# A lower bound from local energies: one C–O π bond and two lone pairs of N-methylacetamide with its N–H9 bond stretched to 1.45 Å

N-methylacetamide (C₃H₇NO, SMILES CNC(C)=O, with its heavy atoms numbered from the left), with its N–H9 bond stretched from 1.01 to 1.45 Å. Its heavy atoms lie in the xy plane. Bond lengths in Å: C3–O 1.21. We keep 6 electrons in 4 atom-centred combinations of RHF/6-31G orbitals, and freeze the other 34. They are 1 = pz(C3), 2 = pz(O), 3 = p(O), 4 = pz(N). Only the Coulomb integrals (pp|qq) and the larger exchange integrals (pq|pq) are kept, and the mean field of the others is included in h. Off-diagonal elements of h that are smaller than 30 millihartree are dropped.

H = Σ h_pq E_pq + ½ Σ (pq|rs) (E_pq E_rs − δ_qr E_ps), where E_pq = a†_p↑ a_q↑ + a†_p↓ a_q↓. It is defined by these rounded integrals, in units of 10 millihartree, with h_pq = h_qp and (pq|rs) = (qp|rs) = (rs|pq). Any others are zero.
h11 = −213, h22 = −290, h33 = −289, h44 = −202, h12 = −18, h14 = −15
(11|11) = 65, (11|22) = 37, (11|33) = 36, (11|44) = 34, (22|22) = 80, (22|33) = 69, (22|44) = 22, (33|33) = 73, (33|44) = 23, (44|44) = 69
(23|23) = 4

Proved bounds are rounded outwards, and the gaps between them come from the printed numbers. Means, estimates and other approximate numbers below are rounded one at a time, so a list of them can miss its exact total in the last digit, and one that shows as zero may just be small. The bounds and gains that are used to compare choices come from unrounded coefficients, so a proof with rounded ones can differ from them. Choices that are combined are tuned again together, so their gains do not simply add.

The aim is to bound the lowest energy E with three up and three down electrons from below, using only a guess at the sizes of the ground state's amplitudes.

## A trial state

For an upper bound use a Gutzwiller state ψ. Start from the determinant with these molecular orbitals, given as unnormalized combinations of orbitals 1 to 4:
two electrons in each of (18, 50, 0, −1), (0, 0, 1, 0) and (11, −4, 0, 50)
Expand it in occupations of the original orbitals, and multiply each term by g_p for every doubly occupied p, with g = (0.95, 0.5, 1, 0.6).
Let z1 be the number of electrons in orbital 1 minus one, m1 its up electrons minus its down electrons, and so on. Summing exactly over the determinants of ψ gives, after rounding,
⟨z⟩ ≈ (−0.29, 0.49, 1.00, 0.80)
⟨z²⟩ ≈ (0.47, 0.54, 1.00, 0.81)
The off-diagonal elements of h contribute −43.18 to its energy and the rest of H −889.09, both rounded up, so E ≤ −932.27.

## One square for each pair of determinants

Choose any positive number u_I for each determinant I. If H connects I and J by the element t, take the vector v = u_J |I⟩ ± u_I |J⟩, with the sign of t. The nonnegative operator |t| v v†/(u_I u_J) has that same element, and has |t| u_J/u_I and |t| u_I/u_J on its diagonal. Subtracting one of these for every such pair leaves a diagonal operator, with the values
e_I = H_II − Σ_J |H_IJ| u_J/u_I, summed over J ≠ I.
So E is at least the lowest of these local energies, which is Barta's inequality. The off-diagonal elements of H are the h_pq, for an electron that moves between p and q, and the exchange integrals (pq|pq), for two opposite spins that change places or a pair that moves. Measure the local energies from −896, the lowest H_II, and write a determinant by what each orbital holds.

Taking every u = 1 gives Gershgorin's bound.

The lowest local energies are those of these determinants, and of any with the same sum:
|↑↓22⟩: 0 − 2·18 − 15 = −51
|0222⟩: 4 − 2·18 − 2·15 = −62
|↑22↓⟩: 14 − 2·15 − 18 = −34
So E ≥ −896 − 62 = −958. The mean local energy, weighted by u², is about −1.94.
That mean is the energy of u itself when the signs are ignored, so no choice of u can give a bound above it.

## Improving the guess

Raising u for a determinant raises its own local energy and lowers its neighbours'. So u should grow where the local energy is lowest. Take u to be a product of factors g^f, like a Jastrow factor, where each f is a simple function of the occupations. These are the families to try:
- each orbital's charge: z1, z2, z3, z4
- Gutzwiller factors: z1², z2², z3², z4²
- spins across the strong hops: m1 m2, m1 m4
- charges across the strong hops: z1 z2, z1 z4
- both ends of a strong hop charged: z1² z2², z1² z4²
- other pairs of charges: z1 z3, z2 z3, z2 z4, z3 z4
- other coupled spins: m2 m3
A family is promising if it accounts for much of the variation in the local energy. So each round shows the share of its variance, weighted by u², that a least-squares fit gains from the family. But the bound depends only on the lowest local energies, so a family helps only if it tells those determinants from their neighbours. The last column is the lowest local energy with that family added, when all the g are tuned to make it highest (computed, not proved). We take the best by that column, for up to four rounds. After each choice we tune the g with a preference for values near 1, round them, and then adjust them in steps of 0.01 to raise the bound. That preference, as well as the rounding, can leave the bound below the value in the table.

## Round 1

| family | share of the variance | lowest local energy |
| --- | --- | --- |
| each orbital's charge | 80% | −42.8 |
| Gutzwiller factors | 55% | −46.1 |
| spins across the strong hops | 35% | −52.6 |
| charges across the strong hops | 52% | −48.3 |
| both ends of a strong hop charged | 39% | −55.2 |
| other pairs of charges | 88% | −41.4 |
| other coupled spins | 16% | −62.0 |

Take other pairs of charges. Tuning, rounding and adjusting the g gives
u = 0.64^(z1 z3) · 0.86^(z2 z3) · 0.82^(z2 z4) · 1.84^(z3 z4)

The lowest local energies are those of these determinants, and of any with the same sum, where the ratios are shown rounded:
|↑↓22⟩: 0 − 18·1.1019 − 18·0.9075 − 15·0.3478 ≈ −41.39
|0222⟩: 4 − 36·0.9075 − 30·0.4242 ≈ −41.40
|2↑2↓⟩: 26 − 15·2.8750 − 18·1.3438 ≈ −41.31
So E ≥ −896 − 41.4 = −937.4. The mean local energy, weighted by u², is about −15.81.

## Round 2

| family | share of the variance | lowest local energy |
| --- | --- | --- |
| each orbital's charge | 10% | −41.4 |
| Gutzwiller factors | 23% | −36.3 |
| spins across the strong hops | 20% | −36.3 |
| charges across the strong hops | 10% | −36.3 |
| both ends of a strong hop charged | 16% | −36.9 |
| other coupled spins | 7% | −41.4 |

Take Gutzwiller factors. Tuning, rounding and adjusting the g gives
u = 0.83^(z1 z3) · 1.22^(z2 z3) · 1.31^(z2 z4) · 1.95^(z3 z4) · 0.84^(z1²) · 0.82^(z2²) · 0.87^(z4²)

The lowest local energies are those of these determinants, and of any with the same sum, where the ratios are shown rounded:
|↑↓22⟩: 0 − 18·1.326 − 18·0.358 − 15·0.411 ≈ −36.48
|0222⟩: 4 − 36·0.7540 − 30·0.4446 ≈ −36.48
|2220⟩: 90 − 30·4.2114 ≈ −36.34
So E ≥ −896 − 36.49 = −932.49. The mean local energy, weighted by u², is about −27.15.

## Round 3

| family | share of the variance | lowest local energy |
| --- | --- | --- |
| each orbital's charge | 1% | −36.3 |
| spins across the strong hops | 1% | −36.3 |
| charges across the strong hops | 1% | −36.3 |
| both ends of a strong hop charged | 1% | −36.3 |
| other coupled spins | 1% | −36.3 |

None of these beats the previous table's best by more than 2 millihartree, so stop.

## Where the slack is

The bound is about 0.22 below the upper bound. In ψ the squares account for 0.10 of that, and local energies above the lowest for 0.11. Rounding accounts for the remaining 0.01. A perfect u would give about −932.31 (computed, not proved), which is the lowest energy if every off-diagonal element of H is made negative. That is E itself, to these digits, so the fermions' signs cost nothing here.

## Result

So −932.49 ≤ E ≤ −932.27 is proved for this Hamiltonian. The window is 0.22 wide (about 2.2 millihartree). Diagonalizing in floating point gives E ≈ −932.31, which isn't part of the proof.

# The same method for 5 electrons in 5 orbitals of CoCH₃⁺ with its C–H5 bond stretched to 1.25 Å

CoCH₃⁺, with its C–H5 bond stretched from 1.10 to 1.25 Å. Its heavy atoms lie in the xy plane. We keep 5 electrons in 5 atom-centred combinations of ROHF/def2-SVP orbitals of the quartet, and freeze the other 30. They are 1 = sp(C→H5), 2 = s(H5), 3 = dxy(Co), 4 = dxz(Co), 5 = d(Co). Only the Coulomb integrals (pp|qq) and the larger exchange integrals (pq|pq) are kept, and the mean field of the others is included in h. Off-diagonal elements of h that are smaller than 20 millihartree are dropped.

H = Σ h_pq E_pq + ½ Σ (pq|rs) (E_pq E_rs − δ_qr E_ps), where E_pq = a†_p↑ a_q↑ + a†_p↓ a_q↓. It is defined by these rounded integrals, in units of 5 millihartree, with h_pq = h_qp and (pq|rs) = (qp|rs) = (rs|pq). Any others are zero.
h11 = −377, h22 = −320, h33 = −642, h44 = −637, h55 = −623, h12 = −61, h13 = 9
(11|11) = 148, (11|22) = 90, (11|33) = 53, (11|44) = 52, (11|55) = 53, (22|22) = 154, (22|33) = 40, (22|44) = 40, (22|55) = 40, (33|33) = 198, (33|44) = 182, (33|55) = 176, (44|44) = 198, (44|55) = 175, (55|55) = 182
(34|34) = 8, (35|35) = 7, (45|45) = 7

The aim is to bound the lowest energy E with four up and one down electron from below, using only a guess at the sizes of the ground state's amplitudes.

## A trial state

For an upper bound use a Gutzwiller state ψ. Start from the determinant with these molecular orbitals, given as unnormalized combinations of orbitals 1 to 5:
two electrons in (10, 10, −1, 0, 0)
one up electron in each of (0, 1, 20, 0, 0), (0, 0, 0, 1, 0) and (0, 0, 0, 0, 1)
Expand it in occupations of the original orbitals, and multiply each term by g_p for every doubly occupied p, with g = (0.9, 0.65, 0.9, 1, 1).
Summing exactly over the determinants of ψ gives, after rounding,
⟨z⟩ ≈ (0.12, −0.12, 0.00, 0.00, 0.00)
⟨z²⟩ ≈ (0.38, 0.38, 0.01, 0.00, 0.00)
The off-diagonal elements of h contribute −118.00 to its energy and the rest of H −1698.91, both rounded up, so E ≤ −1816.91.

## One square for each pair of determinants

The off-diagonal elements of H are the h_pq, for an electron that moves between p and q, and the exchange integrals (pq|pq), for two opposite spins that change places or a pair that moves. Measure the local energies from −1720, the lowest H_II, and write a determinant by what each orbital holds.

Taking every u = 1 gives Gershgorin's bound.

The lowest local energies are those of these determinants, and of any with the same sum:
|↓↑↑↑↑⟩: 0 − 2·61 − 2·9 = −140
|↑↓↑↑↑⟩: 0 − 2·61 = −122
|20↑↑↑⟩: 39 − 2·61 − 9 = −92
So E ≥ −1720 − 140 = −1860. The mean local energy, weighted by u², is about 18.00.

## Improving the guess

Take u to be a product of factors g^f, like a Jastrow factor, where each f is a simple function of the occupations. These are the families to try:
- each orbital's charge: z1, z2, z3, z4, z5
- Gutzwiller factors: z1², z2², z3², z4², z5²
- each orbital's spin: m1, m2, m3, m4, m5
- spins across the strong hops: m1 m2
- charges across the strong hops: z1 z2
- both ends of a strong hop charged: z1² z2²
- other pairs of charges: z1 z3, z1 z5, z3 z4, z3 z5, z4 z5
- other coupled spins: m1 m3, m3 m4, m3 m5, m4 m5
The last column is the lowest local energy with that family added, when all the g are tuned to make it highest (computed, not proved).

## Round 1

| family | share of the variance | lowest local energy |
| --- | --- | --- |
| each orbital's charge | 29% | −140.0 |
| Gutzwiller factors | 30% | −105.7 |
| each orbital's spin | 12% | −123.2 |
| spins across the strong hops | 4% | −116.5 |
| charges across the strong hops | 13% | −119.1 |
| both ends of a strong hop charged | 13% | −119.1 |
| other pairs of charges | 4% | −128.7 |
| other coupled spins | 19% | −123.2 |

Take Gutzwiller factors. Tuning, rounding and adjusting the g gives
u = 0.94^(z1²) · 0.9^(z2²) · 0.15^(z3²)

The lowest local energies are those of these determinants, and of any with the same sum, where the ratios are shown rounded:
|↓↑↑↑↑⟩: 0 − 122·0.846 − 18·0.141 ≈ −105.75
|↑↓↑↑↑⟩: 0 − 122·0.846 ≈ −103.21
|20↑↑↑⟩: 39 − 122·1.182 − 9·0.160 ≈ −106.64
So E ≥ −1720 − 106.65 = −1826.65. The mean local energy, weighted by u², is about 11.61.

## Round 2

| family | share of the variance | lowest local energy |
| --- | --- | --- |
| each orbital's charge | 23% | −98.0 |
| each orbital's spin | 15% | −104.7 |
| spins across the strong hops | 4% | −105.5 |
| charges across the strong hops | 27% | −105.7 |
| both ends of a strong hop charged | 27% | −105.7 |
| other pairs of charges | 27% | −105.7 |
| other coupled spins | 26% | −104.7 |

Take each orbital's charge. Tuning, rounding and adjusting the g gives
u = 0.94^(z1²) · 0.83^(z2²) · 0.14^(z3²) · 0.87^(z2) · 1.15^(z3)

The lowest local energies are those of these determinants, and of any with the same sum, where the ratios are shown rounded:
|↓↑↑↑↑⟩: 0 − 61·0.8968 − 61·0.6788 − 9·0.1513 − 9·0.1144 ≈ −98.50
|20↑↑↑⟩: 39 − 122·1.1151 − 9·0.1713 ≈ −98.58
|02↑↑↑⟩: 83 − 122·1.4732 − 9·0.1295 ≈ −97.90
So E ≥ −1720 − 98.59 = −1818.59. The mean local energy, weighted by u², is about 7.81.

## Round 3

| family | share of the variance | lowest local energy |
| --- | --- | --- |
| each orbital's spin | 15% | −97.1 |
| spins across the strong hops | 4% | −97.9 |
| charges across the strong hops | 32% | −97.9 |
| both ends of a strong hop charged | 32% | −97.9 |
| other pairs of charges | 32% | −97.9 |
| other coupled spins | 27% | −97.0 |

Take other coupled spins. Tuning, rounding and adjusting the g gives
u = 0.95^(z1²) · 0.83^(z2²) · 0.44^(z3²) · 1.05^(z1) · 0.92^(z2) · 1.04^(z3) · 0.99^(m1 m3) · 2.27^(m3 m4) · 2.26^(m3 m5) · 1.01^(m4 m5)

The lowest local energies are those of these determinants, and of any with the same sum, where the ratios are shown rounded:
|↑↓↑↑↑⟩: 0 − 61·0.90901 − 61·0.69785 ≈ −98.02
|↓↑↑↑↑⟩: 0 − 61·0.891 − 61·0.684 − 9·0.081 − 9·0.080 ≈ −97.52
|20↑↑↑⟩: 39 − 61·1.1224 − 61·1.1001 − 9·0.0894 ≈ −97.38
So E ≥ −1720 − 98.02 = −1818.02. The mean local energy, weighted by u², is about −50.47.

## Round 4

| family | share of the variance | lowest local energy |
| --- | --- | --- |
| each orbital's spin | 4% | −97.0 |
| spins across the strong hops | 4% | −97.0 |
| charges across the strong hops | 4% | −97.0 |
| both ends of a strong hop charged | 4% | −97.0 |
| other pairs of charges | 4% | −97.0 |

None of these beats the previous table's best by more than 2 millihartree, so stop.

## Where the slack is

The bound is about 1.11 below the upper bound. In ψ the squares account for 0.17 of that, and local energies above the lowest for 0.93. Rounding accounts for the remaining 0.01. A perfect u would give about −1816.98 (computed, not proved), which is the lowest energy if every off-diagonal element of H is made negative. That is E itself, to these digits, so the fermions' signs cost nothing here.

## Result

So −1818.02 ≤ E ≤ −1816.91 is proved for this Hamiltonian. The window is 1.11 wide (about 5.5 millihartree). Diagonalizing in floating point gives E ≈ −1816.98, which isn't part of the proof.

# The same method for 4 electrons in 5 orbitals of carbonyl ylide with its C1–O and O–C3 bonds stretched to 2.55 Å

Carbonyl ylide (C₂H₄O, SMILES C=[O+][CH2-], with its heavy atoms numbered from the left), with its C1–O and O–C3 bonds stretched from 1.29 to 2.55 Å. We keep 4 electrons in 5 atom-centred combinations of RHF/def2-SVP orbitals, and freeze the other 20. They are 1 = sp(C1), 2 = py(O), 3 = sp(C3), 4 = px(C1), 5 = px(C3). Only the Coulomb integrals (pp|qq) and the larger exchange integrals (pq|pq) are kept, and the mean field of the others is included in h. Off-diagonal elements of h that are smaller than 20 millihartree are dropped.

H = Σ h_pq E_pq + ½ Σ (pq|rs) (E_pq E_rs − δ_qr E_ps), where E_pq = a†_p↑ a_q↑ + a†_p↓ a_q↓. It is defined by these rounded integrals, in units of 10 millihartree, with h_pq = h_qp and (pq|rs) = (qp|rs) = (rs|pq). Any others are zero.
h11 = −118, h22 = −109, h33 = −118, h44 = −108, h55 = −108, h12 = 6, h13 = 2, h23 = −6
(11|11) = 57, (11|22) = 28, (11|33) = 15, (11|44) = 49, (11|55) = 13, (22|22) = 73, (22|33) = 28, (22|44) = 21, (22|55) = 21, (33|33) = 57, (33|44) = 13, (33|55) = 49, (44|44) = 55, (44|55) = 12, (55|55) = 55
(14|14) = 3, (35|35) = 3

The aim is to bound the lowest energy E with two up and two down electrons from below, using only a guess at the sizes of the ground state's amplitudes.

## A trial state

For an upper bound use a Gutzwiller state ψ. Start from the determinant with these molecular orbitals, given as unnormalized combinations of orbitals 1 to 5:
two electrons in each of (20, −15, −20, 17, 17) and (−1, 0, −1, 10, −10)
Expand it in occupations of the original orbitals, and multiply each term by g_p for every doubly occupied p, with g = (0.25, 0.6, 0.25, 0.05, 0.05).
Summing exactly over the determinants of ψ gives, after rounding,
⟨z⟩ ≈ (−0.26, −0.46, −0.26, 0.00, 0.00)
⟨z²⟩ ≈ (0.29, 0.51, 0.29, 0.01, 0.01)
The off-diagonal elements of h contribute −14.12 to its energy and the rest of H −301.19, both rounded up, so E ≤ −315.31.

## One square for each pair of determinants

The off-diagonal elements of H are the h_pq, for an electron that moves between p and q, and the exchange integrals (pq|pq), for two opposite spins that change places or a pair that moves. Measure the local energies from −307, the lowest H_II, and write a determinant by what each orbital holds.

Taking every u = 1 gives Gershgorin's bound.

The lowest local energies are those of these determinants, and of any with the same sum:
|20↑0↓⟩: 7 − 3·6 − 2·3 − 2 = −19
|↑↓↑0↓⟩: 8 − 4·6 − 3 = −19
|20200⟩: 9 − 4·6 − 2·3 = −21
So E ≥ −307 − 21 = −328. The mean local energy, weighted by u², is about 15.04.

## Improving the guess

Take u to be a product of factors g^f, like a Jastrow factor, where each f is a simple function of the occupations. These are the families to try:
- each orbital's charge: z1, z2, z3, z4, z5
- Gutzwiller factors: z1², z2², z3², z4², z5²
- spins across the strong hops: m1 m2, m1 m3, m2 m3
- charges across the strong hops: z1 z2, z1 z3, z2 z3
- both ends of a strong hop charged: z1² z2², z1² z3², z2² z3²
- other pairs of charges: z1 z4, z1 z5, z2 z4, z2 z5, z3 z5
- other coupled spins: m1 m4, m3 m5
The last column is the lowest local energy with that family added, when all the g are tuned to make it highest (computed, not proved).

## Round 1

| family | share of the variance | lowest local energy |
| --- | --- | --- |
| each orbital's charge | 4% | −19.0 |
| Gutzwiller factors | 37% | −20.0 |
| spins across the strong hops | 6% | −19.2 |
| charges across the strong hops | 10% | −18.0 |
| both ends of a strong hop charged | 21% | −19.2 |
| other pairs of charges | 55% | −19.0 |
| other coupled spins | 2% | −21.0 |

Take charges across the strong hops. Tuning, rounding and adjusting the g gives
u = 1.04^(z1 z2) · 1.48^(z1 z3) · 1.04^(z2 z3)

The lowest local energies are those of these determinants, and of any with the same sum, where the ratios are shown rounded:
|20↑0↓⟩: 7 − 12·1.040 − 5·1.000 − 6·0.703 − 3·1.082 ≈ −17.94
|↑↓↑0↓⟩: 8 − 24·0.9615 − 3·1.0000 ≈ −18.08
|00220⟩: 19 − 16·1.480 − 3·2.369 − 3·2.025 ≈ −17.86
So E ≥ −307 − 18.08 = −325.08. The mean local energy, weighted by u², is about 12.92.

## Round 2

| family | share of the variance | lowest local energy |
| --- | --- | --- |
| each orbital's charge | 16% | −14.7 |
| Gutzwiller factors | 36% | −16.0 |
| spins across the strong hops | 5% | −15.8 |
| both ends of a strong hop charged | 19% | −17.8 |
| other pairs of charges | 55% | −13.8 |
| other coupled spins | 1% | −17.0 |

Take other pairs of charges. Tuning, rounding and adjusting the g gives
u = 1.49^(z1 z2) · 1.97^(z1 z3) · 1.51^(z2 z3) · 0.49^(z1 z4) · 1.27^(z1 z5) · 1.13^(z2 z4) · 1.44^(z2 z5) · 0.75^(z3 z5)

The lowest local energies are those of these determinants, and of any with the same sum, where the ratios are shown rounded:
|↑0↓↑↓⟩: 0 − 12·1.000 − 2·0.514 − 2·0.501 ≈ −14.03
|↑0↓↓↑⟩: 6 − 18·1.000 − 2·0.514 − 2·0.501 ≈ −14.03
|↑↓↑0↓⟩: 8 − 6·1.548 − 6·0.748 − 6·0.586 − 3·1.000 − 6·0.291 ≈ −14.04
So E ≥ −307 − 14.04 = −321.04. The mean local energy, weighted by u², is about 7.57.

## Round 3

| family | share of the variance | lowest local energy |
| --- | --- | --- |
| each orbital's charge | 10% | −10.3 |
| Gutzwiller factors | 34% | −10.4 |
| spins across the strong hops | 1% | −13.3 |
| both ends of a strong hop charged | 9% | −13.2 |
| other coupled spins | 2% | −13.8 |

Take each orbital's charge. Tuning, rounding and adjusting the g gives
u = 2.14^(z1 z2) · 2.6^(z1 z3) · 2.03^(z2 z3) · 0.47^(z1 z4) · 1.7^(z1 z5) · 1.08^(z2 z4) · 1.61^(z2 z5) · 0.74^(z3 z5) · 1.41^(z1) · 1.09^(z2) · 1.45^(z3) · 0.53^(z4) · 0.85^(z5)

The lowest local energies are those of these determinants, and of any with the same sum, where the ratios are shown rounded:
|↑0↓↑↓⟩: 0 − 6·0.773 − 6·0.752 − 2·0.417 − 2·0.355 ≈ −10.69
|↑0↓↓↑⟩: 6 − 6·1.000 − 6·0.773 − 6·0.752 − 2·0.417 − 2·0.355 ≈ −10.69
|20↑0↓⟩: 7 − 12·0.7199 − 6·0.5729 − 3·1.0000 − 3·0.5547 − 2·0.5095 ≈ −10.76
So E ≥ −307 − 10.76 = −317.76. The mean local energy, weighted by u², is about −2.50.

## Round 4

| family | share of the variance | lowest local energy |
| --- | --- | --- |
| Gutzwiller factors | 34% | −10.3 |
| spins across the strong hops | 2% | −10.2 |
| both ends of a strong hop charged | 4% | −10.1 |
| other coupled spins | 6% | −10.3 |

None of these beats the previous table's best by more than 2 millihartree, so stop.

## Where the slack is

The bound is about 2.45 below the upper bound. In ψ the squares account for 1.35 of that, and local energies above the lowest for 1.09. Rounding accounts for the remaining 0.01. A perfect u would give about −316.25 (computed, not proved), which is the lowest energy if every off-diagonal element of H is made negative. The rest of the way to E is the price of ignoring the signs, which can't all be favourable around every loop of moves.

## Result

So −317.76 ≤ E ≤ −315.31 is proved for this Hamiltonian. The window is 2.45 wide (about 25 millihartree). Diagonalizing in floating point gives E ≈ −316.10, which isn't part of the proof.